Gap at charge neutrality of a Dirac cone in a square superlattice with plane group p4mm

In the infinite plane, H = σ·p + U + mσz with p = −i∇ and

U = −0.6 C₁ + 0.8 C₂
m = 0.3
C₁ = cos 2x + cos 2y
C₂ = cos 2x cos y + cos x cos 2y

The coordinates are the phases of the reciprocal basis vectors b₁ and b₂, the second anticlockwise of the first, and energies are in units of ħ|b₁| times the cone's velocity. Reciprocal vectors G = (h, j) have integer entries, and |G|² = h² + j². Number the bands in order as …, −1, 1, …, continuing from the bare cones. Bound Δ = min E₁(k) − max E₋₁(k).

Bounds, including those on ‖W‖ and |k| below, are rounded outwards (lower ones down, upper ones up). Percentages and bounds on Δ come from the printed numbers.

Subdivision and term-by-term estimates bound the two entries of W = U + mσz: −2.5 ≤ 0.3 − 0.6 C₁ + 0.8 C₂ ≤ 1.71 and −3.1 ≤ −0.3 − 0.6 C₁ + 0.8 C₂ ≤ 1.11. So ‖W‖ ≤ 3.1.

H has no lowest level, so a truncated matrix A gives no bound by itself. In the window |E| < 0.67, and for |k| ≤ 0.708, an omitted wave keeps a margin d = |G| − 0.708 − 3.1 − 0.67. If every d is positive, the omitted block of H − E has an inverse between ±1/d, even while W is being switched on. So by the Schur complement, with N states kept, bands −1 and 1 lie between levels N/2 and N/2 + 1 of A − R and the same levels of A + R, where R = Σ W|p⟩⟨p|W/d over the omitted states. A bound counts only if it falls inside the window. Where a coarse search puts the edges:

states | least d | E₋₁ at Γ, in A | certified | E₁ at Γ, in A | certified
18 | (√4 − 0.708) − 3.77 ≈ −2.48 | −0.3000 | no bound | 0.3000 | no bound
42 | (√8 − 0.708) − 3.77 ≈ −1.65 | −0.2457 | no bound | 0.1789 | no bound
90 | (√16 − 0.708) − 3.77 ≈ −0.48 | −0.2431 | no bound | 0.1521 | no bound
162 | (√26 − 0.708) − 3.77 ≈ 0.62 | −0.2437 | [−0.2491, −0.2398] | 0.1248 | [0.096, 0.139]
274 | (√45 − 0.708) − 3.77 ≈ 2.23 | −0.24405 | [−0.24415, −0.24395] | 0.1213 | [0.1207, 0.1218]

In A, E₋₁ is too low with 18 or 42 states and too high with 90 or 162 states, and E₁ is too high with 18, 42, 90 or 162 states. The lattice's symmetries, with the spin turned to match and time reversed for each reflection, leave 1/8 of the zone, a triangle with corners Γ = (0, 0), X = (1/2, 0) and M = (1/2, 1/2).

k | bare cones | E₋₁ | E₁
Γ | 0, 0 | [−0.245, −0.243] | [0.120, 0.122]
X | −0.50, 0.50 | [−0.487, −0.486] | [0.293, 0.296]
M | −0.71, 0.71 | [−0.574, −0.573] | [0.348, 0.353]

A is affine in k. On a triangle, the top Ritz value of A + R in the centre's states up to band −1 is convex, and so greatest at a corner. Six triangles give E₋₁ ≤ −0.236:

corners | top Ritz value there
Γ, (1/8, 0), (1/16, 1/16) | −0.236, −0.262, −0.253
(1/16, 1/16), (1/8, 0), (1/8, 1/8) | −0.254, −0.261, −0.285
(1/8, 0), (1/4, 0), (1/8, 1/8) | −0.264, −0.321, −0.278
(1/8, 1/8), (1/4, 0), (1/4, 1/4) | −0.284, −0.308, −0.379
(1/4, 0), X, (1/4, 1/4) | −0.321, −0.472, −0.355
(1/4, 1/4), X, M | −0.378, −0.434, −0.538

For E₁, add to A − R a large multiple of the projector on the centre's states up to band −1. By its rank, the least eigenvalue is still at most the level that bounds E₁. That is concave, and so least at a corner. Six triangles give E₁ ≥ 0.113:

corners | least eigenvalue there
Γ, (1/8, 0), (1/16, 1/16) | 0.113, 0.137, 0.129
(1/16, 1/16), (1/8, 0), (1/8, 1/8) | 0.130, 0.137, 0.158
(1/8, 0), (1/4, 0), (1/8, 1/8) | 0.139, 0.190, 0.152
(1/8, 1/8), (1/4, 0), (1/4, 1/4) | 0.158, 0.178, 0.239
(1/4, 0), X, (1/4, 1/4) | 0.190, 0.281, 0.219
(1/4, 1/4), X, M | 0.239, 0.251, 0.323

Conversely, E₋₁ ≥ −0.24415 at Γ and E₁ ≤ 0.1218 there too, so Δ ≤ 0.36595. The slack is the distance to that, as a share of its size. Now bisect the worst cell repeatedly, each half keeping its parent's bound if that is better.

triangles | max E₋₁ ≤ | min E₁ ≥ | Δ ≥ | slack | time
6 + 6 | −0.236 | 0.113 | 0.349 | 4.6% | 1.7 s
24 + 24 | −0.2439 | 0.1207 | 0.3646 | 0.37% | 7.7 s

So 0.3646 ≤ Δ ≤ 0.36595. Discarding the cells whose bounds rule them out puts the maximum within 0.023 of Γ and the minimum within 0.045 of Γ, up to symmetry.